A Schur complement for Rydberg atoms with blockade on a graph of six sites and eleven bonds

The bonds ⟨ij⟩ are 1–2, 1–3, 1–4, 2–3, 2–4, 2–5, 3–4, 3–5, 4–5, 4–6, 5–6. Each atom is 0 or 1 (excited, at energy δ), and bonded atoms are never both excited. Each allowed flip has amplitude −g. Enclose the lowest eigenvalue E₀ for
  (a) g = 1; δ = 4
  (b) g = 1; δ = −1 on sites 1, 4, 5 and −6 elsewhere
  (c) g = 1; δ = 2

Bounds, including intermediate ones, are rounded outwards (lower ones down, upper ones up). Percentages come from the rounded numbers as printed.

(a) No off-diagonal element is positive, so by Perron–Frobenius some ground state is nonnegative and has every symmetry. Up to the site permutation (2 3), the amplitudes (with their weights) are ψ₁ on 000000 (1), ψ₂ on 100000 (1), ψ₃ on 010000 (2), ψ₄ on 000100 (1), ψ₅ on 000010 (1), ψ₆ on 000001 (1), ψ₇ on 100010 (1), ψ₈ on 100001 (1), ψ₉ on 010001 (2). The weight w counts the configurations that share an amplitude. H is symmetric for the squared norm Σ wψ², and ⟨H⟩ = Σ wψ(Hψ)/Σ wψ². On the amplitudes, H acts as
  (Hψ)₁ = −ψ₂ − 2ψ₃ − ψ₄ − ψ₅ − ψ₆
  (Hψ)₂ = −ψ₁ + 4ψ₂ − ψ₇ − ψ₈
  (Hψ)₃ = −ψ₁ + 4ψ₃ − ψ₉
  (Hψ)₄ = −ψ₁ + 4ψ₄
  (Hψ)₅ = −ψ₁ + 4ψ₅ − ψ₇
  (Hψ)₆ = −ψ₁ + 4ψ₆ − ψ₈ − 2ψ₉
  (Hψ)₇ = −ψ₂ − ψ₅ + 8ψ₇
  (Hψ)₈ = −ψ₂ − ψ₆ + 8ψ₈
  (Hψ)₉ = −ψ₃ − ψ₆ + 8ψ₉

Single out ψ₁, which has the lowest diagonal entry. Call its index a, and write Hₐₖ for the coefficient of ψₖ in (Hψ)ₐ. The block Q of the other amplitudes has no positive off-diagonal element. So for any positive vector u, it exceeds the diagonal matrix of the ratios dₖ = (Qu)ₖ/uₖ by a sum of squares. Eliminating those amplitudes then proves H ≥ E, if E is below every dₖ and Σₖ HₐₖHₖₐ/(dₖ − E) ≤ Hₐₐ − E. With u = (1, …, 1) the ratios are 2, 3, 4, 3, 1, 6, 6, 6, and E = −1.53 passes:
  1/(2 + 1.53) + 2/(3 + 1.53) + 1/(4 + 1.53) + 1/(3 + 1.53) + 1/(1 + 1.53) ≤ 1.5217 ≤ 1.53.

With u = (2, 2, 2, 2, 2, 1, 1, 1) the ratios are 3, 7/2, 4, 7/2, 5/2, 4, 4, 4, and E = −1.31 passes:
  1/(3 + 1.31) + 2/(7/2 + 1.31) + 1/(4 + 1.31) + 1/(7/2 + 1.31) + 1/(5/2 + 1.31) ≤ 1.3066 ≤ 1.31.

For an upper bound, ψ = (20, 4, 4, 4, 4, 4, 1, 1, 1) has Hψ = (−24, −6, −5, −4, −5, −7, 0, 0, 0) and ⟨H⟩ = (−480 − 24 − 40 − 16 − 20 − 28)/(400 + 16 + 32 + 16 + 16 + 16 + 1 + 1 + 2) = −1.216. Second-order perturbation theory, Hₐₐ − Σₖ HₐₖHₖₐ/(Hₖₖ − Hₐₐ), gives −1/4 − 1/2 − 1/4 − 1/4 − 1/4 = −1.5, provably too low.

Hence −1.31 ≤ E₀ ≤ −1.216, a gap of 7.7% of the trial energy's depth below the best unsymmetrized configuration (at 0). Numerically (uncertified) E₀ ≈ −1.2191, so the lower bound has 97% of the slack.

(b) Now
  (Hψ)₁ = −ψ₂ − 2ψ₃ − ψ₄ − ψ₅ − ψ₆
  (Hψ)₂ = −ψ₁ − ψ₂ − ψ₇ − ψ₈
  (Hψ)₃ = −ψ₁ − 6ψ₃ − ψ₉
  (Hψ)₄ = −ψ₁ − ψ₄
  (Hψ)₅ = −ψ₁ − ψ₅ − ψ₇
  (Hψ)₆ = −ψ₁ − 6ψ₆ − ψ₈ − 2ψ₉
  (Hψ)₇ = −ψ₂ − ψ₅ − 2ψ₇
  (Hψ)₈ = −ψ₂ − ψ₆ − 7ψ₈
  (Hψ)₉ = −ψ₃ − ψ₆ − 12ψ₉

Single out ψ₉. With u = (1, …, 1) the ratios are −6, −4, −7, −2, −3, −8, −4, −9, and E = −12.62 passes:
  1/(−7 + 12.62) + 2/(−8 + 12.62) ≤ 0.6109 ≤ −12 + 12.62 = 0.62.

With u = (1, 1, 2, 1, 1, 4, 1, 1) the ratios are −11, −4, −13/2, −2, −3, −13/2, −4, −12, and E = −12.5 passes:
  1/(−13/2 + 12.5) + 2/(−13/2 + 12.5) ≤ 0.5000 ≤ −12 + 12.5 = 0.5.

For an upper bound, ψ = (1, 0, 3, 0, 0, 6, 0, 1, 18) has Hψ = (−12, −2, −37, −1, −1, −74, 0, −13, −225) and ⟨H⟩ = (−12 − 222 − 444 − 13 − 8100)/(1 + 18 + 36 + 1 + 648) = −8791/704 ≤ −12.4872. Second-order perturbation theory gives −12 − 1/6 − 1/3 = −12.5, within the bounds.

Hence −12.5 ≤ E₀ ≤ −12.4872, a gap of 2.6% of the trial energy's depth below the best unsymmetrized configuration (at −12). Numerically E₀ ≈ −12.4884, so the lower bound has 91% of the slack.

(c) Now
  (Hψ)₁ = −ψ₂ − 2ψ₃ − ψ₄ − ψ₅ − ψ₆
  (Hψ)₂ = −ψ₁ + 2ψ₂ − ψ₇ − ψ₈
  (Hψ)₃ = −ψ₁ + 2ψ₃ − ψ₉
  (Hψ)₄ = −ψ₁ + 2ψ₄
  (Hψ)₅ = −ψ₁ + 2ψ₅ − ψ₇
  (Hψ)₆ = −ψ₁ + 2ψ₆ − ψ₈ − 2ψ₉
  (Hψ)₇ = −ψ₂ − ψ₅ + 4ψ₇
  (Hψ)₈ = −ψ₂ − ψ₆ + 4ψ₈
  (Hψ)₉ = −ψ₃ − ψ₆ + 4ψ₉

Single out ψ₁. With u = (1, …, 1) the ratios are 0, 1, 2, 1, −1, 2, 2, 2, and E = −2.41 passes:
  1/(0 + 2.41) + 2/(1 + 2.41) + 1/(2 + 2.41) + 1/(1 + 2.41) + 1/(−1 + 2.41) ≤ 2.2307 ≤ 2.41.

With u = (11, 10, 9, 10, 12, 4, 4, 4) the ratios are 14/11, 8/5, 2, 8/5, 1, −5/4, −7/4, −3/2, and E = −1.82 passes:
  1/(14/11 + 1.82) + 2/(8/5 + 1.82) + 1/(2 + 1.82) + 1/(8/5 + 1.82) + 1/(1 + 1.82) ≤ 1.8170 ≤ 1.82.

For an upper bound, ψ = (26, 8, 8, 7, 8, 9, 3, 3, 3) has Hψ = (−48, −16, −13, −12, −13, −17, −4, −5, −5) and ⟨H⟩ = (−1248 − 128 − 208 − 84 − 104 − 153 − 12 − 15 − 30)/(676 + 64 + 128 + 49 + 64 + 81 + 9 + 9 + 18) = −991/549 ≤ −1.8051. Second-order perturbation theory gives −1/2 − 1 − 1/2 − 1/2 − 1/2 = −3, provably too low.

Hence −1.82 ≤ E₀ ≤ −1.8051, a gap of 0.83% of the trial energy's depth below the best unsymmetrized configuration (at 0). Numerically E₀ ≈ −1.8079, so the lower bound has 81% of the slack.